A moment hierarchy for spins 1 on a truncated dodecahedron

All 60 sites have spin s = 1. H = Σ J Sᵢ·Sⱼ over 90 bonds:
J = 1 on the path 1–2–…–60, 1–3, 1–60, 2–50, 4–6, 5–26, 7–9, 8–47, 10–12, 11–23, 13–15, 14–44, 16–18, 17–38, 19–21, 20–32, 22–24, 25–27, 28–30, 29–59, 31–33, 34–36, 35–56, 37–39, 40–42, 41–53, 43–45, 46–48, 49–51, 52–54, 55–57, 58–60
It has 4.2×10²⁸ states and 120 site symmetries. Enclose its ground-state energy E₀.

Bounds are rounded outwards (lower ones down, upper ones up). Gaps and percentages come from the printed bounds.

Luttinger–Tisza. The matrix J has det(x − J) = x¹⁰(x + 2)¹¹(x − 3)(x² − x − 4)⁵(x² − x − 3)⁴(x² − x − 1)⁴(x⁴ − 2x³ − 5x² + 6x + 4)³. Its lowest eigenvalue is −2 (11-fold), so J + μ ⪰ 0 for μ = 2. Then H + ½Σ μSᵢ² is a sum of squares, and E₀ ≥ −½Σ μ s(s+1) = −½(60×2×2) ≥ −120.000. With s² instead, unentangled states have ⟨H⟩ ≥ −60.000.

Or split H into solvable pieces and their symmetry images, and add up the minima. S(A) sums the spins on the sites A:
  0.5 S₁·S(2,3,60) ≥ −0.5×1×(3 + 1) = −2 [60 images]
Pairs in several pieces get their full J: 2×0.5 = 1 on 1–2, 1–60 (and pairs equivalent by symmetry). So E₀ ≥ −60×2 = −120.

Singlets on 1–60, 2–50, 3–4, 5–26, 6–7, 8–47, 9–10, 11–23, 12–13, 14–44, 15–16, 17–38, 18–19, 20–32, 21–22, 24–25, 27–28, 29–59, 30–31, 33–34, 35–56, 36–37, 39–40, 41–53, 42–43, 45–46, 48–49, 51–52, 54–55, 57–58 give E₀ ≤ −30×2 = −60.

Matrix-product states of spin 0 keeping 10, 30, 100 and 300 multiplets (240 s) certify E₀ ≤ −75.555, −78.757, −81.994 and −83.322. From below, minimize ⟨H⟩ over moments that obey ⟨O†O⟩ ≥ 0 for O in a growing span of operators, and two commutator conditions that any ground state meets. Quadratics are Sᵢ·Sⱼ, Sᵢ×Sⱼ and the symmetric traceless tensors SᵢᵃSⱼᵇ (also with i = j). Gaps are relative to the best trial energy, −83.322:
  the identity and the 60 spins, which is Luttinger–Tisza with the best μ (23 moments, <0.1 s): E₀ ≥ −120.000, gap 44%
  + quadratics on the 90 bonds (229 moments, 0.3 s): E₀ ≥ −90.890, gap 9.1%
  + quadratics on 210 pairs within distance 2 (742 moments, 3 s): E₀ ≥ −89.543, gap 7.5%
  + quadratics on 390 pairs within distance 3 (2092 moments, 23 s): E₀ ≥ −89.273, gap 7.1%
  + ⟨[H, Sᵢ·Sⱼ×Sₖ]⟩ = 0 on connected sites (2092 moments, 19 s): E₀ ≥ −89.222, gap 7.1%
  + ⟨[O†, [H, O]]⟩ ≥ 0 on bonds (2092 moments, 18 s): E₀ ≥ −88.678, gap 6.4%
  + Sᵢ(Sⱼ·Sₖ) and Sᵢ·Sⱼ×Sₖ on connected sites (4294 moments, 88 s): E₀ ≥ −86.125, gap 3.4%
So −1.4355 ≤ E₀/60 ≤ −1.3887. Entanglement gains at least −60 + 83.322 = 23.322, and the enclosure's width, 2.803, is 12% of that.

The quadratics gain 30.727 in reaching −89.273. That bound falls to −90.220 (3% of the gain lost) without Sᵢ·Sⱼ, falls to −105.124 (52% of the gain lost) without Sᵢ×Sⱼ and falls to −89.377 (under 1% of the gain lost) without the tensors.

Uncertified mean ⟨Sᵢ·Sⱼ⟩ in the last relaxation (trial state in brackets), for 870 of the 1770 pairs:
  distance 1: −0.667 (−0.629) on 60 pairs like 1–2, −1.537 (−1.520) on 30 pairs like 1–60
  distance 2: 0.441 (0.420) on 120 pairs like 1–4
  distance 3: −0.335 (−0.308) on 60 pairs like 1–5, −0.034 (−0.001) on 60 pairs like 1–6, −0.428 (−0.411) on 60 pairs like 1–29
  distance 4: 0.024 (0.002) on 120 pairs like 1–7
  distance 5: 0.004 (−0.002) on 120 pairs like 1–8
  distance 6: −0.004 (−0.029) on 120 pairs like 1–10
  distance 7: 0.104 (0.107) on 120 pairs like 1–11
The pieces' gap of 44% arises as the trial state's unrounded correlations give 0.5 S₁·S(2,3,60) ≈ −1.39 against −2.

With ⟨H⟩ at most the trial energy, quadratics and commutators certify that in any ground state ⟨Sᵢ·Sⱼ⟩, averaged over the 60 pairs like 1–2, is in [−0.853, −0.507], out of [−2, 1]. Likewise S(S+1) ≤ 146.1, so the total spin is at most 11.